Onsager's bound for 24 fermions with twelve internal states around a charge 24

In atomic units and in the continuum, 24 fermions of unit mass, each with twelve internal states, around a fixed charge 24 have H = Σ (pᵢ²/2 − 24/rᵢ) + Σ 1/rᵢⱼ, with 276 pairs. Bound the lowest energy E.

Final and intermediate bounds are rounded outwards (lower ones down, upper ones up), with their coefficients rounded in the safe direction. Gaps and percentages come from the printed numbers.

1. Bare shells. The repulsion is positive and can be dropped. The levels −288/n², with 12n² places each, fill as 12, 12, so E ≥ −288·(12 + 12/4) = −4320.

2. Screened shells. Let v = δ/(e^(δr) − 1). Lowering the centrifugal 1/r² to v² + δv makes −24v solvable (Eckart), with levels −(24/n − nδ/2)²/2 for all ℓ < n. Once n²δ ≥ 48 a level counts as 0, which is higher. Their filled sum is at least
S = −6(24 − δ/2)² = −3456 + 144δ − 3δ²/2, if δ ≥ 12, which unbinds n = 2 and leaves 12 of the 24 at zero energy.
A cloud with potential Q(1/r − v) turns p²/2 − 24/r into Q/24 of the screened operator plus 1 − Q/24 of the bare one, and each is filled separately.

3. One kernel for everything. The kernel w = 1/r − v has a positive Fourier transform (Mathieu's inequality), and w(0) = δ/2. So the w-energy of 24 unit charges and a central −Q, self-energies included, isn't negative: Σ 1/rᵢⱼ ≥ QΣ w(rᵢ) − (24 + Q²)δ/4. Here and below, the rows show the best Q from a scan of integers, and a few others.
Q = 12: E ≥ (1/2)S − (1/2)·4320 − (24/4 + 144/4)δ ≥ −3888 + 30δ − 0.75δ², at least −3588 for δ = 20.
Q = 15: E ≥ (5/8)S − (3/8)·4320 − (24/4 + 225/4)δ ≥ −3780 + 27.75δ − 0.9375δ², at least −3575 for δ = 15.
Q = 24: E ≥ S − (24/4 + 576/4)δ ≥ −3456 − 6δ − 1.5δ², at least −3744 for δ = 12.

4. Onsager's inequality. The kernel (1 − e^(−μr))/r < 1/r is positive definite, and completing its square about a potential u(r)/r with u(0) = 0 gives Σ 1/rᵢⱼ ≥ Σ u(rᵢ)/rᵢ − ½∫(u′² + u″²/μ²)dr − 12μ. For u = Q(1 − rv) the integral term is Q²(δ + δ³/(5μ²))(15 − π²)/36, and (15 − π²)/36 < 1/7. The best μ/δ is near (Q²/210)^(1/3).
Q = 12, μ = 0.88δ: E ≥ (1/2)S − (1/2)·4320 − (144/7 + 144/(35·0.88²) + 24·0.88/2)δ ≥ −3888 + 35.55δ − 0.75δ², at least −3467 for δ = 24.
Q = 18, μ = 1.2δ: E ≥ (3/4)S − (1/4)·4320 − (324/7 + 324/(35·1.2²) + 24·1.2/2)δ ≥ −3672 + 40.88δ − 1.125δ², at least −3301 for δ = 18.
Q = 24, μ = 1.4δ: E ≥ S − (576/7 + 576/(35·1.4²) + 24·1.4/2)δ ≥ −3456 + 36.51δ − 1.5δ², at least −3234 for δ = 12.

5. A trial state. For this bound, take the filling 1s¹² 2p¹², which needn't be the atom's own. Average over determinants and drop exchange. By Newton's theorem each pair repels by at most ⟨1/r⟩ of its later member, so each subshell sees a point charge Z* and can be hydrogenic. Within a nodeless one there is a further factor 1 − C(4n, 2n)/16ⁿ, at most 5/8 for 1s and 0.73 for 2p.
1s¹²: Z* = 24 − 5.5·5/8 = 20.5625, energy −12·20.5625²/2 ≤ −2536
2p¹²: Z* = 24 − 12 − 5.5·0.73 = 7.985, energy −12·7.985²/8 ≤ −95
The sum gives E ≤ −2631.

Result: −3234 ≤ E ≤ −2631. Relative to the trial state's total binding, 2631, the gaps are 64.2% (no repulsion), 35.9% (Onsager, one kernel) and 22.9% (Onsager). Screening with Q = 24 closes 64.3% of the first gap.

Second case. 24 fermions of unit mass, each with twelve internal states, around a fixed charge 27 have H = Σ (pᵢ²/2 − 27/rᵢ) + Σ 1/rᵢⱼ, with 276 pairs.

1. Bare shells. The levels −729/(2n²), with 12n² places each, fill as 12, 12, so E ≥ −(729/2)·(12 + 12/4) = −10935/2 ≥ −5468.

2. Screened shells. Their filled sum is at least
S = −6(27 − δ/2)² − 6(27/2 − δ)² = −10935/2 + 324δ − 15δ²/2.

3. Onsager's inequality. The kernel (1 − e^(−μr))/r < 1/r is positive definite, and completing its square about a potential u(r)/r with u(0) = 0 gives Σ 1/rᵢⱼ ≥ Σ u(rᵢ)/rᵢ − ½∫(u′² + u″²/μ²)dr − 12μ. The best μ/δ is near (Q²/210)^(1/3).
Q = 12, μ = 0.88δ: E ≥ (4/9)S − (5/9)·5468 − (144/7 + 144/(35·0.88²) + 24·0.88/2)δ ≥ −5468 + 107.5δ − 3.334δ², at least −4602 for δ = 16.
Q = 18, μ = 1.2δ: E ≥ (2/3)S − (1/3)·5468 − (324/7 + 324/(35·1.2²) + 24·1.2/2)δ ≥ −5468 + 148.8δ − 5δ², at least −4361 for δ = 15.
Q = 24, μ = 1.4δ: E ≥ (8/9)S − (1/9)·5468 − (576/7 + 576/(35·1.4²) + 24·1.4/2)δ ≥ −5468 + 180.5δ − 6.667δ², at least −4248 for δ = 14.
Q = 27, μ = 1.5δ: E ≥ S − (729/7 + 729/(35·1.5²) + 24·1.5/2)δ ≥ −5468 + 192.6δ − 7.5δ², at least −4232 for δ = 13.

4. A trial state.
1s¹²: Z* = 27 − 5.5·5/8 = 23.5625, energy −12·23.5625²/2 ≤ −3331
2p¹²: Z* = 27 − 12 − 5.5·0.73 = 10.985, energy −12·10.985²/8 ≤ −181
The sum gives E ≤ −3512.

Result: −4232 ≤ E ≤ −3512. Relative to the trial state's total binding, 3512, the gaps are 55.7% (no repulsion) and 20.5% (Onsager). Screening with Q = 27 closes 63.2% of the first gap.